Laser alignment of singlet SiBr₂ at 10 GW/cm²

Treat singlet SiBr₂ as a rigid rotor with polarizabilities 15.04, 11.05 and 8.4 Å³ along its principal axes of inertia a, b and c (B3LYP/def2-TZVPPD), in a linearly polarized, nonresonant laser. With no angular momentum about the polarization, a state is a function of the polarization's direction n = (x, y, z) in that frame. In GHz, with L = −i n×∇ on the unit sphere, rounded rotational constants, a coupling of 0.3163 per Å³·GW/cm² and an isotropic shift dropped,

H = 10.6 L_x² + 1.02 L_y² + 0.927 L_z² − 21x² − 8.4y².

Ignoring nuclear spin, bound the ground level E, the distance δ to the lowest level that is odd under n → −n, and the alignment ⟨x²⟩. All claims are about this model, not about experiment.

Bounds, including derived ones, are rounded outwards (lower ones down, upper ones up). Percentages come from the printed numbers.

Write X = x², Y = y² and Z = z², so that X + Y + Z = 1. Since ‖(iL_x − w·yz)ψ‖² ≥ 0, L_x² ≥ w(Z − Y) − w²YZ for any real w, and cyclically for the other axes. The choices w = (−0.26, 3.67, −3.4) give

10.6 L_x² ≥ −2.756(Z − Y) − 0.71656YZ,
1.02 L_y² ≥ 3.7434(X − Z) − 13.738278ZX,
0.927 L_z² ≥ −3.1518(Y − X) − 10.71612XY,

so H ≥ U ≈ −14.1048X − 8.7958Y − 6.4994Z − 0.7166YZ − 13.7383ZX − 10.7161XY. A quadratic on a triangle is lowest at a corner, or at a stationary point of an edge or of the inside. The corners give −14.1048, −8.7958 and −6.4994, and the stationary points −14.7892 at (0.777, 0, 0.223), −14.7869 at (0.748, 0.252, 0) and −14.7956 at (0.761, 0.118, 0.122). Hence E ≥ −14.796, where the potential alone gives −21.

The table shows what each square is worth, with the other w's optimized again. If the w's add to zero, U is the local energy of the exponential of a quadratic form, as in Barta's method. Slack is the distance to the best upper bound below, −14.03010669, relative to the zero-point energy 6.97.

choice | bound | slack
all three free | −14.796 | 11%
sum zero: (−0.26, 3.7, −3.44) | −14.799 | 11%
without 10.6 L_x² | −14.870 | 12%
without 1.02 L_y² | −16.52 | 36%
without 0.927 L_z² | −16.32 | 33%

Here the third free parameter gains almost nothing over Barta's form.

From above, |x|³ has ⟨x²⟩ = 7/9 and energy 1.947·9/5 − 21·7/9 − 8.4/9, so E ≤ −13.762, too high by 3.8% of the zero-point energy. To converge, keep the spherical harmonics of one parity up to degree J (Ritz's upper bound), and among the rest replace the potential by −21. That lowers H and leaves only degree J + 2 coupled, while higher degrees lie above 0.927(J + 4)(J + 5) − 21.

J (even, odd) | E | odd level | δ | time
0, 1 | [−18.2, −9.8] | [−15.5, −12.3] | [−6, 6] | 10 ms
2, 3 | [−14.27, −13.67] | [−13.956, −13.861] | [−0.29, 0.41] | 10 ms
4, 5 | [−14.0321, −14.0223] | [−13.92943, −13.92853] | [0.092, 0.104] | 20 ms
6, 7 | [−14.030114, −14.030058] | [−13.9292903, −13.9292870] | [0.100767, 0.100827] | 20 ms
8, 9 | [−14.03010683, −14.03010669] | [−13.929289945, −13.929289938] | [0.100816, 0.100817] | 20 ms

This passes the three squares at J = 2. Without the laser δ would be 1.947, so it is now 0.052 of that. E is concave in the coefficient 21 of −x², with slope −⟨x²⟩. It is at least −13.88114 at 20.8 and −14.17946 at 21.2, and at most −14.0301 midway. So (−13.88114 + 14.0301)/0.2 ≤ ⟨x²⟩ ≤ (−14.0301 + 14.17946)/0.2, and the a axis of singlet SiBr₂ has 0.7448 ≤ ⟨x²⟩ ≤ 0.7468. The last Ritz state has means (0.746, 0.131, 0.123) for (X, Y, Z), uncertified.

Gaps and ratios use the printed bounds unless stated. Intermediate decimals and uncertified values are each rounded from full precision.